SU(4) electrons at fillings 1/3, 2/3 and 11/10 of a Landau level that is 90% n = 1 and 10% n = 0, with softened Coulomb repulsion

Electrons with four degenerate flavours on the infinite plane are confined to a Landau level that is 90% n = 1 and 10% n = 0, with ν particles per flux quantum. Lengths are in magnetic lengths ℓ, and energies in e²/ℓ. The Coulomb law is softened over a length 0.6. The pair potential is v(r) = 1/√(r² + 0.36), with transform v̂(k) = 2π exp(−0.6k)/k. The level's form factor is F = 1 − (9/20)x, with x = k². We bound ε, the least interaction energy per particle less the uniform mean field, over all flavour states, in this projected model.

Bounds are rounded outwards: lower ones and their terms down, and upper ones (the trial states' energies) up. Gaps and percentages come from the printed numbers.

The guiding centres Rⱼ have a structure factor s = ⟨|Σⱼ exp(ik·Rⱼ)|²⟩/N ≥ 0, averaged over angles and without the mean density's peak. Write x = k² and [f] = ∫s f exp(−x/2) dx. A particle has on average aₘ = 2ν − 2(−1)ᵐ + [Lₘ] ≥ 0 partners of relative angular momentum m, with Laguerre's Lₘ(x). Swapping a pair's flavours gives −(−1)ᵐ, so the SU(4) generators' structure factor, also nonnegative, has moments [Lₘ]′ = 15/2 − (5/4)aₘ for even m and −15/2 + (3/4)aₘ for odd m. With U = (1 − (9/20)x)² v̂/(4π), ε = ε₀ + [U]/2, where ε₀ = −½∫U exp(−x/2) dx = −0.29300, rounded down. Since s ≥ 0, any W ≤ U has [W] ≤ [U], and any Y ≥ 0 has [Y] ≥ 0. A certificate is a W whose moment the constraints bound from below. Interval arithmetic proves each inequality for all x > 0.

ν = 1/3.
W = 0.013575L₀ + 0.0147L₂ + 0.004L₃ = 0.032275 − 0.0414x + 0.0267x²/2 − 0.004x³/6 ≤ U
Y = 0.0001L₀ ≥ 0

x | 0.5 | 1 | 2.5 | 4 | 9.3 | 15
U | 0.2779 | 0.0830 | 0.0019 | 0.0482 | 0.2669 | 0.4179
W | 0.0148 | 0.0036 | 0.0018 | 0.0376 | 0.2657 | 0.1650
Y | 0.0001 | 0.0001 | 0.0001 | 0.0001 | 0.0001 | 0.0001

So [W] − [Y]′ = 0.0478 − 0.06455ν + 0.0137a₀ + 0.0147a₂ + 0.004a₃, and ε ≥ −0.29300 + 0.01314 = −0.27986.

ν = 2/3.
W = 0.01075L₀ + 0.01115L₂ + 0.00199L₃ = 0.02389 − 0.02827x + 0.01712x²/2 − 0.00199x³/6 ≤ U

x | 0.5 | 1 | 2.3 | 4 | 7 | 13.3
U | 0.2779 | 0.0830 | 0.0002 | 0.0482 | 0.1786 | 0.3820
W | 0.0119 | 0.0038 | 0.0001 | 0.0265 | 0.1317 | 0.3818

So [W] = 0.03982 − 0.04778ν + 0.01075a₀ + 0.01115a₂ + 0.00199a₃, and ε ≥ −0.29300 + 0.00398 = −0.28902.

ν = 11/10. No short certificate was found that gains much.

Upper bounds come from Hartree–Fock states with full flavours and one partly filled. Uniform occupation f of a flavour gives its particles fε₀.

State | ν = 1/3 | ν = 2/3 | ν = 11/10
uniform occupation | −0.0976 | −0.1953 | −0.2690
stripes | −0.2348 (period 5) | −0.2639 (period 5) | −0.2815 (period 6.9)
triangular Wigner crystal | −0.2501 | −0.2715 (of holes) | −0.2846
triangular crystal of 2-particle bubbles | −0.2411 | −0.2670 (of holes) | −0.2760
triangular crystal of 3-particle bubbles | −0.2136 | −0.2533 (of holes) | –

Optimized lower bounds follow, first from the pair constraints up to a given m, and last with one group of them left out.

Constraints | ν = 1/3 | ν = 2/3 | ν = 11/10 | Time
s ≥ 0 alone | −0.2930 | −0.2930 | −0.2930 | –
m ≤ 1 | −0.2930 | −0.2930 | −0.2930 | 0.05 s
m ≤ 3 | −0.2794 | −0.2891 | −0.2930 | 0.06 s
m ≤ 5 | −0.2794 | −0.2891 | −0.2930 | 0.09 s
m ≤ 7 | −0.2794 | −0.2890 | −0.2930 | 0.1 s
m ≤ 11 | −0.2790 | −0.2890 | −0.2930 | 0.2 s
m ≤ 15 | −0.2790 | −0.2890 | −0.2930 | 0.2 s
m ≤ 19 | −0.2790 | −0.2890 | −0.2930 | 0.2 s
m ≤ 18 without aₘ ≥ 0 | −0.2930 | −0.2930 | −0.2930 | –
m ≤ 19 without the flavour channel | −0.2790 | −0.2890 | −0.2930 | –

With gaps relative to the best trial energy:
At ν = 1/3, −0.2790 ≤ ε ≤ −0.2501 (12%); at maximal polarization, the pair constraints of the one partly filled flavour give ε ≥ −0.2786.
At ν = 2/3, −0.2890 ≤ ε ≤ −0.2715 (6.4%); at maximal polarization, the pair constraints of the one partly filled flavour give ε ≥ −0.2858.
At ν = 11/10, −0.2930 ≤ ε ≤ −0.2846 (3.0%); at maximal polarization, the pair constraints of the one partly filled flavour give ε ≥ −0.2852.

The first amplitudes at the relaxations' optima are uncertified, and 0 means under 0.0005. They're left out for ν = 11/10.

m | 0 | 1 | 2 | 3 | 4 | 5 | 6 | 7
pseudopotential Vₘ | 0.497 | 0.397 | 0.351 | 0.294 | 0.254 | 0.227 | 0.206 | 0.191
ν = 1/3: aₘ with pair constraints | 0 | 0.06 | 0 | 0 | 0.09 | 5.35 | 0.62 | 0
in the best trial state | 0 | 0.28 | 0 | 1.40 | 0 | 2.08 | 0 | 1.52
ν = 2/3: aₘ with pair constraints | 0 | 2.21 | 0 | 0 | 4.51 | 1.37 | 0 | 0.71
in the best trial state | 0 | 2.14 | 0 | 2.70 | 0 | 3.04 | 0 | 2.76